Stability against breakup of a biexciton with hole masses 5 and 2 and electron masses 1.5 and 1 in a plane

Four point charges move in a continuous plane, with H = Σ pᵢ²/2mᵢ + Σᵢ<ⱼ qᵢqⱼ/rᵢⱼ and ħ = 1. Particles 1 to 4 have charges +1, +1, −1, −1 and masses 5, 2, 1.5, 1. E is the bottom of the spectrum, at zero total momentum. Labels such as 13 name groups of particles. Is there a bound state, and by how much?

All bounds are rounded outwards (lower ones down, upper ones up), with T and the required −V rounded up. Percentages come from the printed numbers and, except the first trial function's, are rounded down.

By the HVZ theorem the continuum starts at the lowest breakup into two fragments. A trial energy proves binding only against lower bounds on those. A fragment with no attraction counts as 0, and a pair with attraction −g/r and ν = 1/mᵢ + 1/mⱼ has −2g²/ν. Triples are bounded below by a verified local energy (Barta) or by their pairs. Upper bounds come from Gaussians or from their own breakups. Rounded outwards:
13: g = 1, ν = 13/15, energy [−2.3077, −2.3076]
14: g = 1, ν = 1.2, energy [−1.6667, −1.6666]
23: g = 1, ν = 7/6, energy [−1.7143, −1.7142]
24: g = 1, ν = 1.5, energy [−1.3334, −1.3333]
123: [−2.3961, −2.3810], at least 3.1% below its pair 13
124: [−1.7806, −1.7654], at least 5.9% below its pair 14
134: [−2.3547, −2.3401], at least 1.4% below its pair 13
234: [−1.7717, −1.7596], at least 2.6% below its pair 23

The breakups are:
fragments | their charges | energy
13 + 24 | 0, 0 | [−3.6411, −3.6409]
14 + 23 | 0, 0 | [−3.3810, −3.3808]
123 + 4 | +1, −1 | [−2.3961, −2.3810]
134 + 2 | −1, +1 | [−2.3547, −2.3401]
124 + 3 | +1, −1 | [−1.7806, −1.7654]
234 + 1 | −1, +1 | [−1.7717, −1.7596]
12 + 34 | +2, −2 | 0
The lowest is 13 + 24.

A first trial function is exp(−Σ aᵢⱼrᵢⱼ²), with a₁₃ = 2.1, a₁₄ = 0.0073, a₂₃ = 0.0078, a₂₄ = 0.69 and the rest zero. Its kinetic energy is Σaν ≈ (2.1 × 13/15 + 0.0073 × 1.2 + 0.0078 × 7/6 + 0.69 × 1.5) ≈ 2.87. Each ⟨1/r⟩ is √(2π/Ω), where Ω is the pair's resistance in a network of conductances aᵢⱼ: Ω₁₂ = 66.69, Ω₁₃ = 0.4753, Ω₁₄ = 66.74, Ω₂₃ = 66.67, Ω₂₄ = 1.441, Ω₃₄ = 66.72. The potential energy is 0.3069 − 3.636 − 0.3068 − 0.3070 − 2.088 + 0.3069 ≈ −5.72. The total, about −2.85, is 22% short of −3.6411.

Sums of such Gaussians, with every aᵢⱼ locally optimized as a random search adds terms, under a growing cap on their widths, give in ball arithmetic the upper bounds U. Margins are relative, and rounded down.
Gaussians | U | margin below −3.6411 | seconds
1 | −2.84 | −22.1% | 0.06
3 | −3.43 | −5.80% | 0.2
8 | −3.61 | −0.855% | 0.3
20 | −3.8521 | 5.79% | 0.8
60 | −3.8995 | 7.09% | 2.4
200 | −3.9055 | 7.26% | 8.5
With one Gaussian, this search didn't improve on the function above.

U first passes −3.6411 with 20 Gaussians. The system is bound, by at least 0.264. A separate splitting of H into triples gives E ≥ −4.706, so the binding energy is at most 1.07.

In the last trial state (⟨1/r⟩ is rounded so as to raise the energy, and ⟨r⟩ is uncertified):
pairs | qᵢqⱼ | ⟨1/r⟩ | ⟨r⟩ | ⟨r⟩ of the pair alone
12 | +1 | 1.5367 | 0.972 | –
13 | −1 | 3.7568 | 0.573 | 0.433
14 | −1 | 2.3483 | 0.886 | 0.600
23 | −1 | 2.3917 | 0.867 | 0.583
24 | −1 | 2.3462 | 0.832 | 0.750
34 | +1 | 1.4955 | 1.07 | –
Its potential energy is thus V ≤ −7.8108, and its kinetic energy is found to be T ≤ 2.5483/m₁ + 1.3303/m₂ + 2.3469/m₃ + 1.1662/m₄. For other masses the same state, best dilated, gives E ≤ −V²/(4T). That proves binding if it's below each breakup whose fragments don't have opposite charges, since a 1/r tail binds any that do. For example:
change | T | E ≤ | those breakups ≥ | verdict
m₁ × 0.8 | 4.0331 | −3.781 | −3.516 (13 + 24) | bound
m₁ × 1.25 | 3.8037 | −4.009 | −3.753 (13 + 24) | bound
m₂ × 0.8 | 4.0719 | −3.745 | −3.539 (13 + 24) | bound
m₂ × 1.25 | 3.7726 | −4.042 | −3.737 (13 + 24) | bound
m₃ × 0.8 | 4.2968 | −3.549 | −3.269 (13 + 24) | bound
m₃ × 1.25 | 3.5927 | −4.245 | −4.061 (13 + 24) | bound
m₄ × 0.8 | 4.1972 | −3.633 | −3.451 (13 + 24) | bound
m₄ × 1.25 | 3.6724 | −4.153 | −3.847 (13 + 24) | bound
At the original masses it's enough that −V ≥ 7.5422 > √(4 × 3.9057 × 3.6411). The repulsions add up to at most 3.033 and can only raise thresholds, so they could all be 8.8% stronger.